The magnetization curve of the spin-(3/2, ½, ½, 3/2) Heisenberg chain of linear tetramers

Each cell n ∈ ℤ has spins aₙ, bₙ, cₙ and dₙ of lengths 3/2, ½, ½ and 3/2 (ħ = 1), and

H = H₀ − h Sᶻ_total, with H₀ = Σₙ [aₙ·bₙ + cₙ·dₙ + 0.5 bₙ·cₙ + 0.75 dₙ·aₙ₊₁].

Bound M, the ground state's Sᶻ per cell, for h ≥ 0.

Bounds on energies, M and h are rounded outwards (lower ones down, upper ones up). Widths come from the printed bounds.

Let e(h) be the ground-state energy per cell. At h = 0.6, the translates of

K = a₂·b₂ + c₁·d₁ + 0.25 b₁·c₁ + 0.25 b₂·c₂ + 0.75 d₁·a₂ − 0.6 aᶻ₂ − 0.6 bᶻ₂ − 0.6 cᶻ₁ − 0.6 dᶻ₁

add up to H. The lowest sectors of K begin at −4.889 for total Sᶻ = −1 (46 states), −4.9334 for 0 (52), −4.919 for 1 (46) and −4.647 for 2 (32). So e(0.6) ≥ −4.934.

Below, L ≤ e comes in the same way from clusters of up to eight spins, with optimized weights. These are separate certificates, which are not printed, and L(0.6) = −4.9041 improves on the bound from K. A matrix-product state with ⟨H₀⟩ ≤ ε and magnetization m (both rounded safely) gives e ≤ U = ε − hm, rounded up. Reversing all spins shows that M ≥ 0 for h > 0. A ground state at h is a trial state at h′, so (h′ − h)M ≤ U(h) − L(h′), and the best h′ on each side gives the last column. A cluster certificate proves M = 4 for h > 3.319.

h | ε | m | U | L | proved M
0 | −4.8958 | 0 | −4.8958 | −4.9005 | within ±0.014
0.3 | −4.8958 | 0 | −4.8958 | −4.9007 | 0 to 0.028
0.6 | −4.8958 | 0 | −4.8958 | −4.9041 | 0 to 0.38
0.9 | −4.3267 | 0.7333 | −4.9866 | −5.007 | 0.27 to 1.02
1.2 | −4.0785 | 1 | −5.2785 | −5.294 | 0.90 to 1.07
1.5 | −4.0785 | 1 | −5.5785 | −5.597 | 0.95 to 1.54
1.8 | −2.4253 | 2 | −6.0253 | −6.039 | 1.42 to 2.04
2.1 | −2.4253 | 2 | −6.6253 | −6.637 | 1.95 to 2.08
2.4 | −1.7776 | 2.2737 | −7.2344 | −7.249 | 1.99 to 2.71
2.7 | 0.0599 | 3 | −8.0401 | −8.0451 | 2.63 to 3.02
3 | 0.0599 | 3 | −8.9401 | −8.9446 | 2.98 to 3.19
3.3 | 2.4271 | 3.7327 | −9.8908 | −9.8969 | 3.15 to 3.99
3.6 | 3.3125 | 4 | −11.0875 | −11.0875 | 4

The trial energy −4.8958 exceeds L(0.6) by at most 0.0083, so M ≤ 0.0083/(0.6 − h) below 0.6. For 0 < h ≤ 0.45, this keeps M within 0 to 0.056. The trial state at h = 0 has, averaged over n, ⟨aₙ·bₙ⟩ = −1.223, ⟨cₙ·dₙ⟩ = −1.223, ⟨bₙ·cₙ⟩ = −0.074 and ⟨dₙ·aₙ₊₁⟩ = −3.218.

The trial energy −4.0785 − h exceeds L(0.9) by at most 0.0285 and L(1.5) by at most 0.0185, so 1 − 0.0285/(h − 0.9) ≤ M ≤ 1 + 0.0185/(1.5 − h) in between. For 1.275 ≤ h ≤ 1.425, this keeps M within 0.92 to 1.25, where 1 is 1/4 of saturation. The trial state at h = 1.2 has, averaged over n, ⟨aᶻₙ⟩ = 0.397, ⟨bᶻₙ⟩ = 0.103, ⟨cᶻₙ⟩ = 0.103, ⟨dᶻₙ⟩ = 0.397, ⟨aₙ·bₙ⟩ = −1.038, ⟨cₙ·dₙ⟩ = −1.038, ⟨bₙ·cₙ⟩ = −0.083 and ⟨dₙ·aₙ₊₁⟩ = −2.616.

The trial energy −2.4253 − 2h exceeds L(1.8) by at most 0.0137 and L(2.4) by at most 0.0237, so 2 − 0.0137/(h − 1.8) ≤ M ≤ 2 + 0.0237/(2.4 − h) in between. For 1.875 ≤ h ≤ 2.025, this keeps M within 1.81 to 2.07, where 2 is 1/2 of saturation. The trial state at h = 1.8 has, averaged over n, ⟨aᶻₙ⟩ = 0.781, ⟨bᶻₙ⟩ = 0.219, ⟨cᶻₙ⟩ = 0.219, ⟨dᶻₙ⟩ = 0.781, ⟨aₙ·bₙ⟩ = −0.658, ⟨cₙ·dₙ⟩ = −0.658, ⟨bₙ·cₙ⟩ = −0.036 and ⟨dₙ·aₙ₊₁⟩ = −1.456.

The trial energy 0.0599 − 3h exceeds L(2.7) by at most 0.005 and L(3) by at most 0.0045, so 3 − 0.005/(h − 2.7) ≤ M ≤ 3 + 0.0045/(3 − h) in between. For 2.775 ≤ h ≤ 2.925, this keeps M within 2.93 to 3.06, where 3 is 3/4 of saturation. The trial state at h = 2.7 has, averaged over n, ⟨aᶻₙ⟩ = 1.126, ⟨bᶻₙ⟩ = 0.374, ⟨cᶻₙ⟩ = 0.374, ⟨dᶻₙ⟩ = 1.126, ⟨aₙ·bₙ⟩ = 0.003, ⟨cₙ·dₙ⟩ = 0.003, ⟨bₙ·cₙ⟩ = 0.098 and ⟨dₙ·aₙ₊₁⟩ = 0.006.

At h = 0.3, the rows 0 and 0.6 give (−4.9005 + 4.8958)/0.3 ≤ M ≤ (−4.8958 + 4.9041)/0.3. That interval depends on the cluster (a run of sites in the order a₁, b₁, c₁, d₁, a₂, …) as follows.

best of up to three clusters of each length, by the sum of both L | L(0) | L(0.6) | M(0.3) | width, as a part of saturation | time
b₁…b₂ | −4.922 | −4.961 | 0 to 0.22 | 5.5% | 0.07 s
a₁…b₂ | −4.915 | −4.927 | 0 to 0.11 | 2.8% | 0.2 s
c₁…a₃ | −4.9005 | −4.918 | 0 to 0.074 | 1.9% | 0.7 s
first table (up to 8 spins) | −4.9005 | −4.9041 | 0 to 0.028 | 0.70% | 1 s

The rounded table can't prove an exactly flat plateau, but it limits how wide one can be. A state of magnetization M has ⟨H₀⟩ ≥ L + hM for every row of the first table. To be a ground state it must lie at or below every trial energy, which is possible only between the fields listed here for chosen values of M.

M | ⟨H₀⟩ ≥ | lowest h | highest h
0 | −4.9005 | 0 | (−4.3267 + 4.9005)/0.7333 ≤ 0.79
1 | −4.094 | (−4.094 + 4.3267)/(1 − 0.7333) ≥ 0.87 | (−2.4253 + 4.094)/(2 − 1) ≤ 1.67
2 | −2.437 | (−2.437 + 4.0785)/(2 − 1) ≥ 1.64 | (−1.7776 + 2.437)/(2.2737 − 2) ≤ 2.41
3 | 0.0554 | (0.0554 + 1.7776)/(3 − 2.2737) ≥ 2.52 | (2.4271 − 0.0554)/(3.7327 − 3) ≤ 3.24